Weighted clusters for the spin-1/2 Heisenberg model on the line graph of the kagome lattice, J = (1, −1, 0.2)

Spins 1/2 sit on the infinite line graph of the kagome lattice (a site on each of its bonds, with two sites joined if those bonds meet). Its 2D cell has six sites (A1 to A6), and A2(0,1) is A2 shifted by (0,1) cells. Each cell's 18 bonds form three symmetry classes:
class 1, J₁ = 1: A1–A3, A1–A5, A2–A4, A2–A6, A3–A5, A4–A6 (making triangles)
class 2, J₂ = −1: A1–A2, A1–A2(0,1), A3–A4, A3–A4(1,0), A5–A6(1,0), A5–A6(0,1) (making chains)
class 3, J₃ = 0.2: A1–A4, A1–A6(0,1), A2–A3, A2–A5(0,−1), A3–A6(1,0), A4–A5(−1,0) (making hexagons)
H = Σ J Sᵢ·Sⱼ counts each bond once, with ħ = 1. Bound the ground-state energy per site, e.

Bounds are rounded outwards (lower ones down, upper ones up). Unless stated otherwise, gaps and percentages come from the printed numbers.

Let c₁, c₂, c₃ be the means of ⟨S·S⟩ over each class. Then e = c₁ − c₂ + 0.2 c₃. Adding angular momenta shows −c₂ ≥ −1/4 on a bond, 2c₃ ≥ −1 on a two-arm star (A1, A4, A6(0,1)) and 3c₁ ≥ −3/4 on a triangle (A1, A3, A5). Multiplying by 1, 0.1 and 1/3 and summing gives e ≥ −0.6000.

Any state bounds e from above. These repeat a unit along the given cell vectors, perhaps with commuting or disjoint gates on top, so that interval arithmetic can evaluate them on the infinite lattice.
optimized unit | repeated by | e ≤
six unentangled spins | (1,0) (0,1) | −0.4 + 10⁻⁶
six spins with 18 commuting gates exp(−iθSᶻSᶻ), one a bond, in local axes | (1,0) (0,1) | −0.4577
two 12-site clusters | (2,−2) (1,1) | −0.4563
one 12-site cluster joined by three 4-site gates | (1,0) (1,−2) | −0.4616

For Anderson's cluster bound, spread one cell's total couplings, 6 for c₁, −6 for c₂ and 1.2 for c₃, over the matching terms in a cluster, to make an operator W. Averaged over its symmetry copies, ⟨W⟩ = 6e in the ground state, so e ≥ λ/6 for its lowest eigenvalue λ. The weights can be tuned, and other terms added with weights that cancel over equivalent places, since neither changes that average. These are six of 48 clusters tried with tuned weights, each the best trade-off of bound and simplicity in its size range, except III, picked as a weaker contrast:
I, A1 with four of its six neighbours: A1, A3, A5, A2, A2(0,1)
II, a class-2 bond with six of its eight neighbours: A1, A2, A3, A4, A5, A6, A1(0,−1), A2(0,1)
III, a tetrahedron with four of its ten neighbours: A1, A2, A3, A4, A5(−1,0), A5(0,−1), A6(1,0), A6(0,1)
IV, A1 with its six neighbours and four further sites: A1, A3, A5, A4, A6(0,1), A2, A2(0,1), A4(1,0), A6(1,0), A6, A4(0,1)
V, A1 with its six neighbours and six further sites: A1, A3, A5, A4, A6(0,1), A2, A2(0,1), A4(1,0), A6(1,0), A6, A4(0,1), A3(−1,0), A5(−1,1)
VI, A1 with its six neighbours and seven further sites: A1, A3, A5, A4(1,0), A6(1,0), A2(1,0), A4, A6(0,1), A2, A2(0,1), A6, A4(0,1), A3(−1,0), A5(−1,1)

The table has certified lower bounds on e, with the number of free weights in brackets. The gap is from a row's best bound to the best trial state's energy, relative to that energy's magnitude, 0.4616.
cluster | sites | bonds by class | equal weights | tuned weights | added pair terms | added four-site terms | gap | seconds
I | 5 | 3+2+2 | −0.5568 | −0.5323 (1) | none free | none free | 15% | <0.1
II | 8 | 6+4+4 | −0.5379 | −0.5130 (5) | −0.5091 (7) | −0.5048 (23) | 9.4% | 0.2
III | 8 | 2+2+6 | −0.8877 | −0.8623 (1) | none free | none free | 87% | 0.2
IV | 11 | 10+6+6 | −0.5362 | −0.5029 (9) | −0.5018 (19) | not run | 8.7% | 0.4
V | 13 | 10+8+8 | −0.5395 | −0.4966 (11) | −0.4930 (26) | not run | 6.8% | 2
VI | 14 | 12+8+8 | −0.5151 | −0.4948 (12) | −0.4924 (32) | not run | 6.7% | 4
On VI, tuned weights close 38% of the gap from −0.5151 and added pair terms 4.5%. The 5 sites of I beat the 8 of III by 0.33.

Number the sites of VI from 1 to 14. Each row's terms share its weight evenly.
for | terms | equal weight | mean in a ground state of that W | tuned weight
c₁ | 1–2, 1–3 | 1 | −0.238 | 2.17
c₁ | 2–3 | 0.5 | −0.162 | 1.07
c₁ | 4–5 | 0.5 | −0.294 | 0.13
c₁ | 4–6, 5–6 | 1 | −0.217 | 0.47
c₁ | 7–9, 8–10 | 1 | −0.371 | 0.6
c₁ | 7–11, 8–12 | 1 | −0.396 | 0.78
c₁ | 9–11, 10–12 | 1 | 0.102 | 0.78
c₂ | 1–9, 1–10 | −1.5 | 0.234 | −1.84
c₂ | 2–4, 3–5 | −1.5 | 0.234 | −1.48
c₂ | 2–7, 3–8 | −1.5 | 0.208 | −1.85
c₂ | 7–13, 8–14 | −1.5 | 0.239 | −0.83
c₃ | 1–7, 1–8 | 0.3 | −0.223 | 0.51
c₃ | 2–5, 3–4 | 0.3 | −0.209 | 0.34
c₃ | 2–9, 3–10 | 0.3 | −0.275 | 0.39
c₃ | 11–13, 12–14 | 0.3 | −0.525 | −0.04
Equal weights let c₁ be −0.396 on 7–11 but 0.102 on the equivalent 9–11. Tuning gives these two terms the weights 0.39 and 0.39, and both means become −0.224 in a mixture of the tuned W's lowest states. For total Sᶻ = 0, 1, 2, 3, 4, W's lowest levels are −2.9695, −2.9680, −2.9303, −2.7768, −2.4610, and no other sector goes below the least of them. With these rounded weights, interval Cholesky factorization proves W ≥ −2.9695, so e ≥ −0.4950. The table's −0.4948 comes from a separate certificate, with the weights tuned to seven decimals.

That optimum still tells apart operators that the lattice makes equivalent. Added terms equalize the sets (a), (b) and (c) in turn, each the best of up to four tried, using twelve of the 20 further free weights.
set | added terms | mean just before its turn | weight
(a) | S·S on 1–13, 1–14 | −0.123 | 0.53
(a) | S·S on 4–8, 5–7 | −0.155 | −0.12
(a) | S·S on 4–9, 5–10 | −0.154 | −0.2
(a) | S·S on 7–10, 8–9 | −0.153 | −0.21
(b) | S·S on 1–4, 1–5 | −0.133 | 0.2
(b) | S·S on 1–11, 1–12 | −0.125 | 0.42
(b) | S·S on 2–6, 3–6 | −0.138 | −0.11
(b) | S·S on 2–8, 3–7 | −0.134 | −0.08
(b) | S·S on 2–10, 3–9 | −0.140 | −0.28
(b) | S·S on 2–11, 3–12 | −0.131 | −0.02
(b) | S·S on 9–13, 10–14 | −0.154 | −0.13
(c) | S·S on 2–14, 3–13 | −0.103 | 0.21
(c) | S·S on 4–11, 5–12 | −0.132 | −0.03
(c) | S·S on 6–7, 6–8 | −0.150 | −0.13
(c) | S·S on 9–12, 10–11 | −0.131 | −0.05
The 15 earlier weights are now 3.03, 1.2, 0.16, 0.42, 0.25, 0.55, 0.39, −1.93, −1.98, −1.96, −0.13, 0.71, 0.27, 0.14, 0.08. With this rounding, W ≥ −2.9569, so e ≥ −0.4929, a gain of 0.0021. With unrounded weights, the three steps bring 24%, 40% and 36% of the gain. The table's −0.4924 comes from a separate certificate, with all 32 free weights tuned to seven decimals.

The best lower bound is the table's entry for VI with added pair terms, whose certificate isn't printed. So −0.4924 ≤ e ≤ −0.4616, which is 0.0616 to 0.0924 below the unentangled state's −0.4. Diagonalizing 18 sites with periods (1,1) (1,−2) gives an uncertified −0.4868.
uncertified mean | optimum of cluster VI | best trial state | difference × coefficient in e
c₁ | −0.2238 | −0.2124 | 0.0114
c₂ | 0.2308 | 0.2187 | 0.0121
c₃ | −0.1889 | −0.1533 | 0.0071
The last column adds up to 0.0306, which differs from cluster VI's gap of 0.0308 owing to rounding.

Retuning cluster V, without added terms, at other values of J₂ gives these bounds, beside its uncertified means:
J₂ | e ≥ | c₁ | c₂ | c₃
−1.75 | −0.6739 | −0.21 | 0.24 | −0.20
−1.5 | −0.6141 | −0.22 | 0.24 | −0.20
−1.25 | −0.5550 | −0.22 | 0.24 | −0.20
−0.75 | −0.4396 | −0.23 | 0.22 | −0.20
−0.5 | −0.3847 | −0.24 | 0.21 | −0.21
0 | −0.3055 | −0.24 | 0.09 | −0.31
Used as a trial state at another J₂, the original ground state has energy e + (c₂)(J₂ + 1), which can't be below that row's bound. Since e ≤ −0.4616, J₂ = 0 gives c₂ ≥ (−0.3055 + 0.4616)/1 ≥ 0.156.